Weighted clusters for the spin-1/2 XXZ model on a bond-depleted triangular lattice, J = (1, 1, 1, 1), Δ = 3

Spins 1/2 sit on an infinite triangular lattice with 1/3 of its bonds removed. Its 2D cell has two sites (A, B), and A(1,0) is A shifted by (1,0) cells. Each cell's four bonds form four symmetry classes:
class 1, J₁ = 1: A–A(1,0) (making chains)
class 2, J₂ = 1: A–B (making dimers)
class 3, J₃ = 1: A–B(−1,0) (making dimers)
class 4, J₄ = 1: A–B(0,1) (making dimers)
H = Σ J (SˣᵢSˣⱼ + SʸᵢSʸⱼ + Δ SᶻᵢSᶻⱼ) counts each bond once, with Δ = 3 and ħ = 1. Bound the ground-state energy per site, e.

Bounds are rounded outwards (lower ones down, upper ones up), and a tiny safety margin can shift even round values. Gaps and percentages come from the printed numbers.

Let t₁, t₂, t₃, t₄ be the means of ⟨SˣSˣ + SʸSʸ⟩ over each class and z₁, z₂, z₃, z₄ those of ⟨SᶻSᶻ⟩ over each class. Then e = 0.5 t₁ + 0.5 t₂ + 0.5 t₃ + 0.5 t₄ + 1.5 z₁ + 1.5 z₂ + 1.5 z₃ + 1.5 z₄. One bond splits by its total Sᶻ, with levels −1.25, −0.25, 0.75. Term by term, e ≥ −2 × 1.25 = −2.5000.

Any state bounds e from above. These repeat a unit along the given cell vectors, perhaps with commuting or disjoint gates on top, so that interval arithmetic can evaluate them on the infinite lattice.
optimized unit | repeated by | e ≤
two unentangled spins | (1,0) (0,1) | −0.75 + 10⁻⁶
two spins with 4 commuting gates exp(−iθSᶻSᶻ), one a bond, in local axes | (1,0) (0,1) | −0.8490
one 16-site cluster | (3,1) (2,−2) | −0.8813
one 14-site cluster joined by three 4-site gates | (3,−1) (1,2) | −0.8984

For Anderson's cluster bound, spread one cell's total couplings, 1 for t₁, 1 for t₂, 1 for t₃, 1 for t₄, 3 for z₁, 3 for z₂, 3 for z₃ and 3 for z₄, over the matching terms in a cluster, to make an operator W. Averaged over its symmetry copies, ⟨W⟩ = 2e in the ground state, so e ≥ λ/2 for its lowest eigenvalue λ. The weights can be tuned, and other terms added with weights that cancel over equivalent places, since neither changes that average. These are six of 50 clusters tried with tuned weights, each the best trade-off of bound and simplicity in its size range, except V, picked as a weaker contrast:
I, A with its five neighbours: A, B(−1,0), A(−1,0), B, A(1,0), B(0,1)
II, A with its five neighbours and two further sites: A, B(−1,0), A(−1,0), B, A(1,0), B(0,1), A(0,−1), A(−1,−1)
III, a class-2 bond with its five neighbours and three further sites: A, B, A(1,0), B(−1,0), A(−1,0), A(0,−1), B(0,1), A(−1,−1), B(−1,−1), B(−1,1)
IV, B with its three neighbours and eight further sites: B, A, A(1,0), A(0,−1), B(1,0), A(1,−1), B(−1,0), A(−1,0), B(0,−1), A(−1,−1), B(−1,−1), B(0,1)
V, a class-4 bond with its six neighbours and four further sites: A, B(0,1), A(1,0), B, A(0,1), A(1,1), A(−1,0), B(−1,0), B(−1,1), B(1,1), A(−1,1), B(1,0)
VI, B with its three neighbours and ten further sites: B, A, A(1,0), A(0,−1), B(1,0), A(1,−1), A(2,0), B(−1,0), A(−1,0), B(0,−1), A(−1,−1), B(−1,−1), B(0,1), B(1,1)

The table has certified lower bounds on e, with the number of free weights in brackets. The gap is from a row's best bound to the best trial state's energy, relative to that energy's magnitude, 0.8984.
cluster | sites | bonds by class | equal weights | tuned weights | added pair terms | added four-site terms | gap | seconds
I | 6 | 2+2+2+1 | −1.2501 | −1.0120 (6) | none free | none free | 13% | 0.2
II | 8 | 3+2+2+3 | −1.1511 | −0.9844 (12) | −0.9782 (20) | not run | 8.9% | 0.3
III | 10 | 3+3+3+4 | −1.0268 | −0.9675 (18) | −0.9585 (38) | not run | 6.7% | 2
IV | 12 | 4+5+4+4 | −1.0424 | −0.9575 (26) | −0.9454 (68) | not run | 5.2% | 10
V | 12 | 4+6+4+3 | −1.1195 | −0.9746 (26) | −0.9658 (74) | not run | 7.5% | 19
VI | 14 | 5+5+5+5 | −1.0023 | −0.9470 (32) | not run | not run | 5.4% | 21
On IV, tuned weights close 59% of the gap from −1.0424 and added pair terms 8.4%. The 10 sites of III beat the 12 of V by 0.0073.

Number the sites of I from 1 to 6. Each row's terms share its weight evenly.
for | terms | equal weight | mean in a ground state of that W | tuned weight
t₁ | 1–3 | 0.5 | 0.000 | 0.5
t₁ | 1–5 | 0.5 | 0.000 | 0.5
t₂ | 1–4 | 0.5 | 0.000 | 0.875
t₂ | 2–3 | 0.5 | −0.500 | 0.125
t₃ | 1–2 | 0.5 | 0.000 | 0.875
t₃ | 4–5 | 0.5 | −0.500 | 0.125
t₄ | 1–6 | 1 | −0.500 | 1
z₁ | 1–3 | 1.5 | 0.000 | 1.5
z₁ | 1–5 | 1.5 | 0.000 | 1.5
z₂ | 1–4 | 1.5 | 0.000 | 1.813
z₂ | 2–3 | 1.5 | −0.250 | 1.187
z₃ | 1–2 | 1.5 | 0.000 | 1.813
z₃ | 4–5 | 1.5 | −0.250 | 1.187
z₄ | 1–6 | 3 | −0.250 | 3
Equal weights let z₃ be −0.250 on 4–5 but 0.000 on the equivalent 1–2. Tuning gives these two terms the weights 1.2 and 1.8, and both means become −0.124 in a mixture of the tuned W's lowest states. For total Sᶻ = 0, 1, 2, 3, W's lowest levels are −2.0237, −1.9785, −2.0244, 3.0000. With these rounded weights, interval Cholesky factorization proves W ≥ −2.0245, so e ≥ −1.0123. The table's −1.0120 comes from a separate certificate, with the weights tuned to seven decimals.

The best lower bound is the table's entry for IV with added pair terms, whose certificate isn't printed. So −0.9454 ≤ e ≤ −0.8984, which is 0.1484 to 0.1954 below the unentangled state's −0.75. Diagonalizing 16 sites with periods (4,0) (0,2) gives an uncertified −0.9051.
uncertified mean | optimum of cluster IV | best trial state | difference × coefficient in e
t₁ | −0.0562 | −0.0437 | 0.0063
t₂ | −0.0794 | −0.0715 | 0.0040
t₃ | −0.1088 | −0.0697 | 0.0196
t₄ | −0.2850 | −0.2329 | 0.0261
z₁ | −0.0464 | −0.0358 | 0.0159
z₂ | −0.0830 | −0.0967 | −0.0206
z₃ | −0.1046 | −0.0981 | 0.0098
z₄ | −0.2197 | −0.2291 | −0.0141
The last column adds up to 0.0470, which is cluster IV's gap.

Retuning cluster IV, without added terms, at other values of Δ gives these bounds, beside some of its uncertified means:
Δ | e ≥ | z₁ | z₂ | z₃ | z₄
0 | −0.3860 | −0.02 | −0.04 | −0.05 | −0.14
1 | −0.5398 | −0.03 | −0.06 | −0.09 | −0.17
2 | −0.7376 | −0.05 | −0.07 | −0.10 | −0.20
4 | −1.1885 | −0.06 | −0.08 | −0.10 | −0.23
5 | −1.4258 | −0.06 | −0.08 | −0.10 | −0.24
7 | −1.9100 | −0.06 | −0.08 | −0.10 | −0.24
Used as a trial state at another Δ, the original ground state has energy e + (0.5 z₁ + 0.5 z₂ + 0.5 z₃ + 0.5 z₄)(Δ − 3), which can't be below that row's bound. Since e ≤ −0.8984, Δ = 7 gives 0.5 z₁ + 0.5 z₂ + 0.5 z₃ + 0.5 z₄ ≥ (−1.9100 + 0.8984)/4 ≥ −0.253 and Δ = 1 gives 0.5 z₁ + 0.5 z₂ + 0.5 z₃ + 0.5 z₄ ≤ (−0.5398 + 0.8984)/(−2) ≤ −0.179.